Density-matrix bounds for nitrosomethane (CH₃NO) as C–N–O bends, (6e, 6o)

The model geometry is Cs, with these bond lengths in Å: C–N 1.44; N–O 1.21; C–H1, C–H2 1.09; C–H3 1.09. Angles: O–N–C 117°, H3–C–N 114°, H1–C–N 107°. Dihedrals: H1–C–N–O −123°, H3–C–N–O 0°. From there the angle C–N–O is set to θ = 90°, 105°, 120°, 135°, 150°, 165° and 180°, the two arms turning rigidly. At each point H is the Coulomb Hamiltonian of 6 electrons in the 6 natural orbitals of a ¹A′ CASSCF/def2-SVP solution, with 9 inner orbitals (8 a′, 1 a″) kept full. This finite model is defined by its integrals in double precision, and its lower bounds say nothing about the continuum.

Orbitals at 120° (Cs labels; main atomic weights):
1 (a′): σ(C–N); N 2p 49%, C 2p 34%
2 (a′): σ(N–O); O 2p 55%, N 2p 39%
3 (a″): π(N–O); O 2p 59%, N 2p 41%
4 (a″): π*(N–O); N 2p 56%, O 2p 40%
5 (a′): σ*(N–O); O 2p 29%, N 2p 28%, N 2s 22%
6 (a′): σ*(C–N); N 2p 35%, C 2p 35%

E(θ) is H's lowest singlet eigenvalue, in millihartree (mEh) from −168.688 hartree. The correlation energy will mean its depth below the restricted Hartree–Fock solution of H that is reached from Φ, the closed-shell determinant of these orbitals with most weight in that state. How do the lower bounds hold up along this path, and do MP2 or coupled cluster fall below them?

Energy bounds are rounded outwards (lower ones down, upper ones up), and MP2, CCSD and CCSD(T) energies towards E. The bounds' gaps, and the percentages that follow, come from the printed numbers.

⟨H⟩ is linear in the one- and two-electron density matrices (the moments), so its minimum under conditions that every state obeys is a lower bound, here certified in interval arithmetic. The minimizing moments are called the optimum. With annihilators a, occupations n = a†a and their total N, ⟨B†B⟩ ≥ 0 for any linear combination B of monomials aa (D), a†a† (Q) or a†a (G). For aaa (T1) or a†aa (T2), the three-electron terms cancel in ⟨B†B + BB†⟩ ≥ 0. The moments are spin-invariant, and obey the sum rules ⟨X(N − 6)⟩ = ⟨XS_z⟩ = 0 for X = 1 or a†a.

Full CI gives the trial state Ψ (¹A′), which is numerically exact, so the gaps below are the lower bounds' own slack.
θ | natural occupations | weight of Φ | correlation energy | E ≤
90° | 1.98 1.97 1.91 0.09 0.03 0.02 | 0.93 | 123 | −66.668
105° | 1.98 1.97 1.91 0.09 0.03 0.02 | 0.93 | 121 | −117.259
120° | 1.98 1.97 1.91 0.09 0.03 0.02 | 0.93 | 121 | −121.237
135° | 1.98 1.97 1.91 0.09 0.03 0.02 | 0.93 | 121 | −99.136
150° | 1.98 1.97 1.91 0.09 0.03 0.02 | 0.93 | 121 | −63.089
165° | 1.98 1.97 1.91 0.09 0.03 0.02 | 0.93 | 119 | −25.842
180° | 1.98 1.97 1.91 0.09 0.03 0.01 | 0.93 | 116 | −5.224

Lower bounds, with each gap as a share of the correlation energy:
θ | DQ | DQG | DQG+T1 | DQG+T1+T2
90° | −476 (333%) | −73.24 (5.3%) | −68.98 (1.9%) | −67.086 (0.34%)
105° | −499 (315%) | −123.77 (5.4%) | −119.44 (1.8%) | −117.650 (0.32%)
120° | −490 (305%) | −127.77 (5.4%) | −123.36 (1.8%) | −121.615 (0.31%)
135° | −461 (299%) | −105.88 (5.6%) | −101.30 (1.8%) | −99.513 (0.31%)
150° | −422 (297%) | −70.28 (5.9%) | −65.37 (1.9%) | −63.474 (0.32%)
165° | −384 (301%) | −33.60 (6.5%) | −28.23 (2.0%) | −26.226 (0.32%)
180° | −384 (327%) | −12.15 (6.0%) | −7.64 (2.1%) | −5.587 (0.31%)
mean seconds | 0.04 | 0.07 | 0.1 | 0.6

Next is the DQG optimum, uncertified. An eigenvalue is the least value of a condition's mean square over B with coefficients of norm 1 (– if above −10⁻⁵).
θ | DQG gap | largest difference from Ψ's occupations | T1 eigenvalue | T2 eigenvalue | gap closed by T1
90° | 6.572 | 0.0094 | −0.0045 | −0.0062 | 65%
105° | 6.511 | 0.0093 | −0.0042 | −0.0060 | 67%
120° | 6.533 | 0.0093 | −0.0043 | −0.0065 | 68%
135° | 6.744 | 0.0093 | −0.0047 | −0.0070 | 68%
150° | 7.191 | 0.0095 | −0.0053 | −0.0076 | 68%
165° | 7.758 | 0.0096 | −0.0056 | −0.0080 | 69%
180° | 6.926 | 0.0089 | −0.0050 | −0.0081 | 65%

At 120°, Ψ has the leading weights |222000⟩ 0.933, |220200⟩ 0.036, |211110⟩ 0.012 (digits are occupations of that point's natural orbitals, in order). The DQG optimum violates T2, for example on orbitals 1 [σ(C–N)], 3 [π(N–O)], 4 [π*(N–O)] and 6 [σ*(C–N)]. Take B₁ = a†₁↓a₆↓a₃↑ and B₂ = a†₁↓a₄↓a₁↑ (braces are anticommutators).
rounded mean of | Ψ | DQG
{B₁†, B₁} = (1−n₁↓)n₃↑n₆↓ + n₁↓(1−n₃↑)(1−n₆↓) = n₁↓ − n₁↓n₃↑ − n₁↓n₆↓ + n₃↑n₆↓ | 0.0504 | 0.0530
{B₂†, B₂} = n₁↑(1−n₁↓)n₄↓ + (1−n₁↑)n₁↓(1−n₄↓) | 0.0015 | −0.0002
{B₁†, B₂} = [(1−n₁↓) + n₁↓]a†₃↑a†₆↓a₄↓a₁↑ = a†₃↑a†₆↓a₄↓a₁↑ | −0.0038 | −0.0081
The last column's −0.0002 for B₂ is already impossible, and the cross term makes it worse. For B = B₁ + 4B₂, ⟨B†B + BB†⟩ = 0.0530 − 16×0.0002 − 8×0.0081 = −0.0150, against 0.0440 in Ψ. Alone, this 2×2 block gives E ≥ −127.70, closing 1.1% of the gap.

That optimum also violates T1, for example on orbitals 1 [σ(C–N)], 3 [π(N–O)] and 4 [π*(N–O)]. Take B₁ = a₃↑a₁↓a₁↑ and B₂ = a₄↓a₄↑a₃↑.
rounded mean of | Ψ | DQG
{B₁†, B₁} = n₁↑n₁↓n₃↑ + (1−n₁↑)(1−n₁↓)(1−n₃↑) = 1 − n₁↑ − n₁↓ − n₃↑ + n₁↑n₁↓ + n₁↑n₃↑ + n₁↓n₃↑ | 0.9451 | 0.9445
{B₂†, B₂} = n₃↑n₄↑n₄↓ + (1−n₃↑)(1−n₄↑)(1−n₄↓) | 0.0005 | −0.0002
{B₁†, B₂} = [n₃↑ + (1−n₃↑)]a†₁↑a†₁↓a₄↓a₄↑ = a†₁↑a†₁↓a₄↓a₄↑ | −0.0117 | −0.0323
The last column's −0.0002 for B₂ is already impossible, and the cross term makes it worse. For B = B₁ + 18B₂, ⟨B†B + BB†⟩ = 0.9445 − 324×0.0002 − 36×0.0323 = −0.2831, against 0.6859 in Ψ. Alone, this 2×2 block gives E ≥ −127.71, closing 0.9% of the gap.

At 165°, where the DQG gap is largest in mEh, Ψ has the leading weights |222000⟩ 0.931, |220200⟩ 0.035, |211110⟩ 0.013. The DQG optimum violates T1, for example on orbitals 1 [σ(C–N)], 2 [σ(N–O)], 3 [π(N–O)] and 4 [π*(N–O)]. Take B₁ = a₄↑a₃↑a₁↑ and B₂ = a₄↑a₃↑a₂↑.
rounded mean of | Ψ | DQG
{B₁†, B₁} = n₁↑n₃↑n₄↑ + (1−n₁↑)(1−n₃↑)(1−n₄↑) = 1 − n₁↑ − n₃↑ − n₄↑ + n₁↑n₃↑ + n₁↑n₄↑ + n₃↑n₄↑ | 0.0010 | 0.0007
{B₂†, B₂} = n₂↑n₃↑n₄↑ + (1−n₂↑)(1−n₃↑)(1−n₄↑) | 0.0006 | 0.0002
{B₁†, B₂} = [n₃↑n₄↑ − (1−n₃↑)(1−n₄↑)]a†₁↑a₂↑ = −(1 − n₃↑ − n₄↑)a†₁↑a₂↑ | −0.0005 | −0.0019
In the last column the cross term's size exceeds the Cauchy–Schwarz limit √(0.0007×0.0002) = 0.0004. For B = B₁ + B₂, ⟨B†B + BB†⟩ = 0.0007 + 0.0002 − 2×0.0019 = −0.0029, against 0.0006 in Ψ. Alone, this 2×2 block gives E ≥ −33.37, closing 3.0% of the gap.

That optimum also violates T2, for example on orbitals 3 [π(N–O)], 4 [π*(N–O)] and 5 [σ*(C–N, N–O)]. Take B₁ = a†₅↑a₄↑a₃↑ and B₂ = a†₅↓a₄↑a₃↓.
rounded mean of | Ψ | DQG
{B₁†, B₁} = n₃↑n₄↑(1−n₅↑) + (1−n₃↑)(1−n₄↑)n₅↑ = n₅↑ + n₃↑n₄↑ − n₃↑n₅↑ − n₄↑n₅↑ | 0.0028 | 0.0022
{B₂†, B₂} = n₃↓n₄↑(1−n₅↓) + (1−n₃↓)(1−n₄↑)n₅↓ | 0.0055 | 0.0011
{B₁†, B₂} = −[n₄↑ + (1−n₄↑)]a†₃↑a†₅↓a₅↑a₃↓ = −a†₃↑a†₅↓a₅↑a₃↓ | −0.0017 | −0.0036
In the last column the cross term's size exceeds the Cauchy–Schwarz limit √(0.0022×0.0011) = 0.0016. For B = B₁ + B₂, ⟨B†B + BB†⟩ = 0.0022 + 0.0011 − 2×0.0036 = −0.0039, against 0.0049 in Ψ. Alone, this 2×2 block gives E ≥ −33.55, closing 0.6% of the gap.

At 180°, Ψ has the leading weights |222000⟩ 0.934, |220200⟩ 0.035, |211110⟩ 0.013. The DQG optimum violates T2, for example on orbitals 2 [σ(N–O)], 4 [π*(N–O)] and 5 [σ*(N–O)]. For B = a†₄↓a₅↑a₂↑, {B†, B} = n₂↑(1−n₄↓)n₅↑ + (1−n₂↑)n₄↓(1−n₅↑) = n₄↓ − n₂↑n₄↓ + n₂↑n₅↑ − n₄↓n₅↑ has the mean 0.0028 in Ψ, but −0.0014 in that optimum. Alone, this inequality, the better of two tried, gives E ≥ −12.12, closing 0.4% of the gap.

MP2, CCSD (iterated from the CISD amplitudes) and CCSD(T) are floating-point values for the same H, on the restricted Hartree–Fock solution that Φ relaxes to.
θ | HOMO–LUMO gap (hartree) | MP2 | CCSD | CCSD(T)
90° | 0.78 | −49.1 | −65.41 | −65.90
105° | 0.78 | −98.9 | −116.11 | −116.54
120° | 0.78 | −102.3 | −120.13 | −120.55
135° | 0.78 | −79.5 | −98.01 | −98.45
150° | 0.78 | −42.9 | −61.90 | −62.39
165° | 0.78 | −5.9 | −24.58 | −25.13
180° | 0.78 | 12.2 | −3.91 | −4.48
All the values shown lie above the upper bounds, and so above E.

One point's lower bound and another's upper bound enclose E(180°) − E(120°), which the trial energies put at 116.013.
conditions | at least | at most | width over that
DQG | −12.15 − (−121.237) = 109.087 | −5.224 − (−127.77) = 122.546 | 12%
DQG+T1 | −7.64 − (−121.237) = 113.597 | −5.224 − (−123.36) = 118.136 | 3.9%
DQG+T1+T2 | −5.587 − (−121.237) = 115.65 | −5.224 − (−121.615) = 116.391 | 0.64%
DQG+T1 proves that 120° is the lowest of these points in this orbital space, whereas DQG cannot rule out 105°.